Certified bond orders and spin densities of an acyclic C₁₂H₁₄ non-Kekulé diradical in the Hubbard model

The molecule is C₁₂H₁₄, with the SMILES [CH2]C(=C)C(=CC=CC=C)C([CH2])=C. Its 12 carbons, numbered in that order, have one π orbital each, and the 11 bonds are 1–2–3, 4–5–6–7–8–9, 10–11, 2–4, 4–10 and 10–12. The Hamiltonian is H = −t Σ hᵢⱼ + U Σ nᵢ↑nᵢ↓, where hᵢⱼ = Σσ (c†ᵢσ cⱼσ + h.c.) hops along a bond. Here t = 1 and U = 2, so energies are in units of t.

Consider the lowest state of this finite lattice model with 12 π electrons and total spin S = Sᶻ = 1, or the equal mixture if there are several. We bound its expectation values of 12 local operators X, such as h₈₉, Sᶻ₁, n₁↑n₁↓ and S₈·S₉. A bond's order is ⟨hᵢⱼ⟩/2.

Bounds are rounded outwards (lower ones down, upper ones up). Ratios and percentages come from the printed numbers.

The Hückel levels are ±2.196, ±1.702, ±1.414, ±1.076, ±0.352 and 0 (twice), so 12 free electrons leave an open shell, with two in the two orbitals at 0. A Lanczos vector of spin 1 over 627,264 determinants shows that the lowest triplet has ⟨H⟩ ≤ −8.9523, against −8.3085 for the best determinant found, a correlation energy of 0.6438. So that triplet's ⟨X⟩ lies between the least and greatest values over all moments that obey its ceiling on ⟨H⟩, make ⟨A†B⟩ a positive semidefinite matrix, and have ⟨A†Z⟩ = 0 for Z = Σnᵢ − 12 and the total Sᶻ − 1 and S⁺. They are also invariant under particle–hole conjugation and the eight permutations of the atoms that preserve H. A and B run over 1, cᵢσ, nᵢ, nᵢ↑nᵢ↓, cᵢ↑cᵢ↓ and the spins Sᵢ and the families below, together with adjoints, spin-rotated images and i ↔ j.

level | added | moments | ⟨H⟩ ≥ | room under the ceiling | room/correlation energy | seconds for all X
1 | nᵢ↓cᵢ↑ on the 12 atoms | 362 | −9.4858 | 0.5335 | 83% | 4.7
2 | Sᶻᵢcⱼ↑ + S⁻ᵢcⱼ↓ on the 11 bonds | 655 | −9.1538 | 0.2015 | 31% | 16
3 | Sᶻᵢcₖ↑ + S⁻ᵢcₖ↓ on the 13 pairs i, k two bonds apart; c†ⱼ↓cᵢ↑cᵢ↓ on the 11 bonds | 1724 | −9.0507 | 0.0984 | 15% | 130
4 | stationarity conditions, ⟨[H, A†B]⟩ = 0, true of any eigenstate, for A and B of the form cᵢ↑ or nᵢ↓cᵢ↑ | 1800 | −9.0405 | 0.0882 | 14% | 190

Each end of each interval on ⟨X⟩ has its own verified certificate.

X | free electrons | level 1 | level 2 | level 3 | level 4 | symmetry-averaged trial state
h₁₂ | 1.297 | [0.81, 1.39] | [0.96, 1.33] | [1.032, 1.289] | [1.090, 1.233] | 1.194
h₂₄ | 0.768 | [0.21, 1.27] | [0.43, 1.13] | [0.535, 1.028] | [0.640, 0.907] | 0.753
h₄₅ | 1.459 | [0.09, 1.82] | [0.65, 1.68] | [0.892, 1.604] | [1.011, 1.481] | 1.346
h₅₆ | 1.072 | [0.12, 1.86] | [0.48, 1.62] | [0.630, 1.435] | [0.775, 1.284] | 1.004
h₈₉ | 1.723 | [0.29, 1.98] | [0.89, 1.89] | [1.104, 1.819] | [1.246, 1.684] | 1.578
h₈₉ − h₂₄ | 0.955 | [−0.63, 1.51] | [−0.02, 1.27] | [0.229, 1.145] | [0.423, 0.979] | 0.825
Sᶻ₁ | 0.250 | [−0.03, 0.38] | [0.09, 0.36] | [0.169, 0.349] | [0.187, 0.328] | 0.294
Sᶻ₂ | 0.000 | [−0.26, 0.23] | [−0.22, 0.12] | [−0.175, 0.059] | [−0.113, 0.003] | −0.069
n₁↑n₁↓ | 0.188 | [0.026, 0.174] | [0.056, 0.150] | [0.070, 0.138] | [0.082, 0.120] | 0.105
n₂↑n₂↓ | 0.250 | [0.08, 0.32] | [0.124, 0.246] | [0.142, 0.227] | [0.153, 0.200] | 0.186
S₂·S₄ | −0.055 | [−0.63, 0.63] | [−0.28, 0.05] | [−0.203, −0.005] | [−0.192, −0.015] | −0.086
S₈·S₉ | −0.278 | [−0.71, 0.71] | [−0.59, −0.15] | [−0.538, −0.232] | [−0.471, −0.298] | −0.418

Level 1 proves that the interaction lowers ⟨n₁↑n₁↓⟩. Level 3 proves that bond 8–9 has a higher order than 2–4. Level 4 proves that the interaction lowers ⟨S₈·S₉⟩. No level proves that the spin density on atom 2 is negative, as in the trial state. Subtracting level 4's intervals of h₈₉ and h₂₄ would give [0.339, 1.044], 1.27 times as wide as bounding the difference itself. Stationarity narrows the intervals by 11% for S₂·S₄ up to 50% for Sᶻ₂.

A worse trial state raises the ceiling. At level 3 the interval for h₂₄ then grows like this:

ceiling raised by | room | interval | width/√room
0 | 0.0984 | [0.535, 1.028] | 1.6
0.1 | 0.1984 | [0.420, 1.113] | 1.6
0.3 | 0.3984 | [0.255, 1.217] | 1.5
1 | 1.0984 | [−0.124, 1.376] | 1.4

From the first row to the third, the width goes as the room to the power 0.48, near the ½ expected if the least energy at fixed ⟨X⟩ is quadratic in ⟨X⟩.